Exactly solvable pieces for the SU(4) Heisenberg model on a bond-depleted face-centred cubic lattice, J = (3/4, 1, 1)

SU(4) spins, each with four colours, sit on an infinite face-centred cubic lattice with 1/12 of its bonds removed. Its 3D cell has four sites (A1, A2, B1, B2), and B1(1,0,0) is B1 shifted by (1,0,0) cells. Each cell's 22 bonds form three symmetry classes:
class 1, J₁ = 3/4: A1–B1, A1–B1(1,0,0), A1–B1(0,−1,0), A1–B1(1,−1,0), A1–B2, A1–B2(1,0,0), A1–B2(0,1,0), A1–B2(1,1,0), A2–B1, A2–B1(−1,0,0), A2–B1(0,−1,0), A2–B1(−1,−1,0), A2–B2(0,0,−1), A2–B2(−1,0,−1), A2–B2(0,1,−1), A2–B2(−1,1,−1) (making a connected net)
class 2, J₂ = 1: B1–B1(1,0,0), B2–B2(0,1,0) (making chains)
class 3, J₃ = 1: A1–A1(1,0,0), A1–A1(0,1,0), A2–A2(1,0,0), A2–A2(0,1,0) (making sheets)
H = Σ J Pᵢⱼ counts each bond once, and Pᵢⱼ swaps two sites' colours. Bound the ground-state energy per site, e.

Decimal bounds are rounded outwards (lower ones down, upper ones up). Gaps and percentages come from the printed numbers.

Let pₖ be the mean of ⟨P⟩ over class k. The classes have 4, 1/2 and 1 bonds per site, so e = 3p₁ + (1/2)p₂ + p₃. An operator inequality on a small piece, averaged over its symmetry copies, constrains p₁, p₂ and p₃ in any state. Minimizing e under such constraints gives a lower bound. A piece's sites are numbered as listed. The sum C of all swaps within a set equals Σ (column − row) over the boxes of its Young diagram, which has at most four rows, and subsets' diagrams combine by the Littlewood–Richardson rule. Diagrams are given by row lengths, in the order of the C terms.

Single bonds allow −1 ≤ p₁, p₂, p₃ ≤ 1, so e ≥ −9/2, with the optimum p = (−1, −1, −1).

Stars.
(a) On the ten-arm star {B1, A1, A2, A1(−1,0,0), A1(0,1,0), A2(1,0,0), A2(0,1,0), B1(1,0,0), B1(−1,0,0), A1(−1,1,0), A2(1,1,0)}, P₁₂+P₁₃+P₁₄+P₁₅+P₁₆+P₁₇+P₁₈+P₁₉+P₁,₁₀+P₁,₁₁ = C(1…11) − C(2…11) has minimum −3, at [4,3,3,1] [4,3,3] (C = 0, 3), [4,4,2,1] [4,4,2] (C = 2, 5), [5,3,2,1] [5,3,2] (C = 4, 7) and others, and next −2. Its bonds 1–2, 1–3, 1–4, 1–5, 1–6, 1–7, 1–10, 1–11 (class 1) and 1–8, 1–9 (class 2) give 8p₁ + 2p₂ ≥ −3, which the last optimum's −10 violates.
(b) On the twelve-arm star {A1, B1, B2, A1(1,0,0), A1(−1,0,0), A1(0,1,0), A1(0,−1,0), B1(1,0,0), B1(0,−1,0), B2(1,0,0), B2(0,1,0), B1(1,−1,0), B2(1,1,0)}, P₁₂+P₁₃+P₁₄+P₁₅+P₁₆+P₁₇+P₁₈+P₁₉+P₁,₁₀+P₁,₁₁+P₁,₁₂+P₁,₁₃ = C(1…13) − C(2…13) has minimum −3, at [4³,1] [4³] (C = 3, 6), [5,4,3,1] [5,4,3] (C = 6, 9), [5,5,2,1] [5,5,2] (C = 9, 12) and others, and next −2. Its eight class-1 and four class-3 bonds give 8p₁ + 4p₃ ≥ −3, which the last optimum's −12 violates.
By p₂ ≥ −1, (a) and (b), e = (1/4)p₂ + (1/8)(8p₁ + 2p₂) + (1/4)(8p₁ + 4p₃) ≥ −1/4 − 3/8 − 3/4 = −11/8, now at p = (−1/8, −1, −1/2).

Simplices gain nothing, as p = (−1/8, −1, −1/2) still satisfies all 3 inequalities kept for these pieces, which aren't listed here.

Complete multipartite pieces.
(c) On the complete bipartite graph of 2 + 4 sites {A1, A1(1,0,0), B1(1,0,0), B2(1,0,0), B1(1,−1,0), B2(1,1,0)}, P₁₃+P₁₄+P₁₅+P₁₆+P₂₃+P₂₄+P₂₅+P₂₆ = C(1…6) − C(3…6) − C(1,2) has minimum −4, at [2,2,1,1] [2,2] [1,1] (C = −5, 0, −1), [3,1³] [3,1] [1,1] (C = −3, 2, −1), [2,2,1,1] [2,1,1] [2] (C = −5, −2, 1) and others, and next −3. Its eight bonds of class 1 give 8p₁ ≥ −4, which the last optimum's −1 satisfies.
They gain nothing, as p = (−1/8, −1, −1/2) still satisfies all 8 inequalities kept for these pieces. The others aren't listed here.

Pieces with weighted inner bonds gain nothing, as p = (−1/8, −1, −1/2) still satisfies all 127 inequalities kept for these pieces, which aren't listed here.

Trial states give upper bounds.
A group of n sites, antisymmetrized in n colours, has P = −1 inside. Between groups of n and m sites with s colours in common, ⟨P⟩ = s/(nm).
Colour {A1, A1(0,−1,0)} with 1,2, {A2, A2(1,0,0)} with 1,2, {B1, B1(−1,0,0)} with 3,4 and {B2, B2(0,1,0)} with 3,4, and repeat by (1,1,0), (1,−1,0) and (0,0,1). Then p₁ = 0, p₂ = (2 × (−1) + 2 × 1/2)/4 = −1/4 and p₃ = (2 × (−1) + 6 × 1/2)/8 = 1/8, so e ≤ 0.
Colour {A1, A1(1,0,0), B2(1,0,0), B2(1,1,0)} with 1,2,3,4 and {A2, A2(0,−1,0), B1(0,−1,0), B1(−1,−1,0)} with 1,2,3,4, and repeat by (1,1,0), (1,−1,0) and (0,0,1). Then p₁ = (8 × (−1) + 24 × 1/4)/32 = −1/16, p₂ = (2 × (−1) + 2 × 1/4)/4 = −3/8 and p₃ = (2 × (−1) + 6 × 1/4)/8 = −1/16, so e ≤ −7/16 = −0.4375.
Random colours have e = 9/8, and the second state gains 25/16 on that.

Each row keeps the pieces above it, except in the last column. Gaps run from the exact fractions above to the −7/16 of the second state, relative to that gain.
pieces added | inequalities kept for these pieces (the strongest for each left side) | e ≥ | gap | e ≥ from these and single bonds
single bonds | 6 | −4.5000 | 260% | −4.5000
stars | 13 | −1.3750 | 60% | −1.3750
simplices | 3 | −1.3750 | 60% | −4.5000
complete multipartite pieces | 8 | −1.3750 | 60% | −2.5000
pieces with weighted inner bonds | 127 | −1.3750 | 60% | −2.3393
The last column also rests on:
  4p₁ + 4p₃ ≥ −4, from equal weights on the complete bipartite graph of 2 + 4 sites {A1, A1(1,1,0), A1(1,0,0), A1(0,1,0), B1(1,0,0), B2(1,1,0)}
  12p₁ − p₃ ≥ −7, from weights 2 (1–3, 1–4, 1–5, 2–3, 2–4, 2–5) and −1 (1–2) on the 5-site piece {A1, A1(1,0,0), B1(1,0,0), B2(1,0,0), B1(1,−1,0)}
  16p₁ + 8p₃ ≥ −10, from weights 2 (1–2, 1–3, 1–4, 1–5, 1–6, 1–7, 1–8, 1–9) and 1 (2–4, 2–5, 3–4, 3–5, 6–8, 6–9, 7–8, 7–9) on the 9-site piece {B1, A1, A1(−1,1,0), A1(−1,0,0), A1(0,1,0), A2, A2(1,1,0), A2(1,0,0), A2(0,1,0)}
  for complete multipartite pieces, e = (1/2)p₂ + (1/4)(8p₁) + (1/4)(4p₁ + 4p₃) ≥ −1/2 − 1 − 1 = −5/2
  for pieces with weighted inner bonds, e = (1/2)p₂ + (1/14)(12p₁ − p₃) + (15/112)(16p₁ + 8p₃) ≥ −1/2 − 1/2 − 75/56 = −131/56
Of the inequalities kept in all rows together, 145 aren't printed above, as no bound in the table needs them.

So −1.3750 ≤ e ≤ −0.4375. The second state leaves slack 5/8 in p₂ ≥ −1, 7/4 in (a) and 9/4 in (b). Multiplied by 1/4, 1/8 and 1/4, that is 17%, 23% and 60% of the gap of 15/16. With e ≤ −7/16, single bonds and the lettered inequalities force −0.500 ≤ p₁ ≤ 0.355; p₃ ≤ 0.813.

With unweighted pieces alone, the bound depends on the number of colours as follows:
colours | inequalities that decide | e ≥
2 | 2p₁ + p₂ ≥ 0 (triangle); 2p₁ + p₃ ≥ 0 (triangle) | 0
3 | 4p₃ ≥ −2 (four-arm star); 8p₁ + 2p₂ ≥ −2 (ten-arm star); 8p₁ + 4p₃ ≥ −2 (twelve-arm star) | −1
4 | p₂ ≥ −1 (bond); 8p₁ + 2p₂ ≥ −3 (ten-arm star); 8p₁ + 4p₃ ≥ −3 (twelve-arm star) | −11/8
5 | p₂ ≥ −1 (bond); 8p₁ + 2p₂ ≥ −4 (ten-arm star); 8p₁ + 4p₃ ≥ −4 (twelve-arm star) | −7/4
6 | p₂ ≥ −1 (bond); 8p₁ + 2p₂ ≥ −5 (ten-arm star); 8p₁ + 4p₃ ≥ −5 (twelve-arm star) | −17/8
8 | p₂ ≥ −1 (bond); 8p₁ + 2p₂ ≥ −7 (ten-arm star); 8p₁ + 4p₃ ≥ −7 (twelve-arm star) | −23/8